Driven two-photon Jaynes–Cummings model: fifth level of a sector

A doublet (σz = ±1, σ₊ = σ₋† = |↑⟩⟨↓|) couples to an untruncated oscillator a. In units of a's quantum,
H = a†a + 1.5σz + 0.2(a²σ₊ + a†²σ₋) + 1.5(σ₊ + σ₋).
Enclose the fifth-lowest eigenvalue E among the states that H connects to |1,↓⟩ (one quantum).

Bounds are rounded outwards (lower ones down, upper ones up). Gaps come from the printed numbers.

a²σ₊ annihilates |1,↓⟩, and σ₊ and a†²σ₋ alternately generate |1,↓⟩, |1,↑⟩, |3,↓⟩, |3,↑⟩, |5,↓⟩, …. In this chain d(n) = ⟨n|H|n⟩ and β(n) = ⟨n−1|H|n⟩², counting sites from 0.
|2j+1,↓⟩: d(2j) = (2j+1) − 1.5 = 2j − 0.5, β(2j) = 0.04(2j+1)(2j).
|2j+1,↑⟩: d(2j+1) = (2j+1) + 1.5 = 2j + 2.5, β(2j+1) = 2.25.
Thus d = −0.5, 2.5, 1.5, 4.5, 3.5, 6.5, 5.5, 8.5, … and β = 0, 2.25, 0.24, 2.25, 0.8, 2.25, 1.68, 2.25, ….

For any weight q > 0, a link can lower the energy by at most qψ(n)² + (β/q)ψ(n−1)², by a completed square. So H ≥ diag R, with R(n) = d(n) − q(n) − β(n+1)/q(n+1) and q(0) = 0. For the tail, q(2j) = 0.25(2j+1) and q(2j+1) = 2.5 give, for n ≥ 1,
R(2j) = 2j − 0.5 − 0.25(2j+1) − 0.9 = 1.5j − 1.65,
R(2j+1) = 2j + 2.5 − 2.5 − 0.16(2j+2) = 1.68j − 0.32.
Beyond site 11, R(n) ≥ R(12) = 7.35 ≥ x = 4.316, so there the pivots of H − x, eliminated inwards by p(n) = d(n) − x − β(n+1)/p(n+1), are at least q(n). From q(12) = 3.25, rounding down:
p(11): 8.184 − 6.24/3.25 → 6.264
p(10): 5.184 − 2.25/6.264 → 4.824
p(9): 6.184 − 4.4/4.824 → 5.271
p(8): 3.184 − 2.25/5.271 → 2.757
p(7): 4.184 − 2.88/2.757 → 3.139
p(6): 1.184 − 2.25/3.139 → 0.467
p(5): 2.184 − 1.68/0.467 → −1.414
p(4): −0.816 + 2.25/1.414 → 0.775
p(3): 0.184 − 0.8/0.775 → −0.849
p(2): −2.816 + 2.25/0.849 → −0.166
p(1): −1.816 + 0.24/0.166 → −0.371
p(0): −4.816 + 2.25/0.371 → 1.248
With four negative pivots, Sylvester's law of inertia allows at most four levels below x, so E ≥ 4.316.

Cutting the chain after site 11 can only raise each level (Ritz). At x = 4.318, rounding up:
p(11): 8.182 → 8.182
p(10): 5.182 − 2.25/8.182 → 4.908
p(9): 6.182 − 4.4/4.908 → 5.286
p(8): 3.182 − 2.25/5.286 → 2.757
p(7): 4.182 − 2.88/2.757 → 3.138
p(6): 1.182 − 2.25/3.138 → 0.465
p(5): 2.182 − 1.68/0.465 → −1.43
p(4): −0.818 + 2.25/1.43 → 0.756
p(3): 0.182 − 0.8/0.756 → −0.876
p(2): −2.818 + 2.25/0.876 → −0.249
p(1): −1.818 + 0.24/0.249 → −0.854
p(0): −4.818 + 2.25/0.854 → −2.183
Five are negative, so E < 4.318.

Likewise, with more digits and enough sites to converge, for levels 1 to 6:
level | uncoupled | lower | upper
1 | −0.5 | −1.1375 | −1.1374
2 | 1.5 | 0.7672 | 0.7673
3 | 2.5 | 2.5776 | 2.5777
4 | 3.5 | 3.2006 | 3.2007
5 | 4.5 | 4.3165 | 4.3166
6 | 5.5 | 5.3709 | 5.3710
Levels 3 and 4 stay at least 0.622 apart.

Levels 4 to 6 have the mean spacing D ≈ 1.09. Each row is a separate certificate, whose pivots keep more digits than the worked ones.
last site kept | lower (pivots) | upper (chain cut there) | gap/D | time
4 | 2.85 (tail) | 5.49 | 2.4 | 2 ms
5 | 2.85 (tail) | 5.32 | 2.3 | 2 ms
7 | 4.28 | 4.44 | 0.15 | 3 ms
9 | 4.3131 | 4.3197 | 0.0061 | 3 ms
12 | 4.3165219 | 4.3165261 | 3.9e-6 | 3 ms
14 | 4.316525022 | 4.316525034 | 1.1e-8 | 3 ms
(tail): set by the least R further out.

The uncertified eigenvector's largest weights are 59.3% on |7,↓⟩, 13.5% on |7,↑⟩ and 7.7% on |5,↑⟩, with ⟨a†a⟩ ≈ 6.54 and ⟨σz⟩ ≈ −0.461.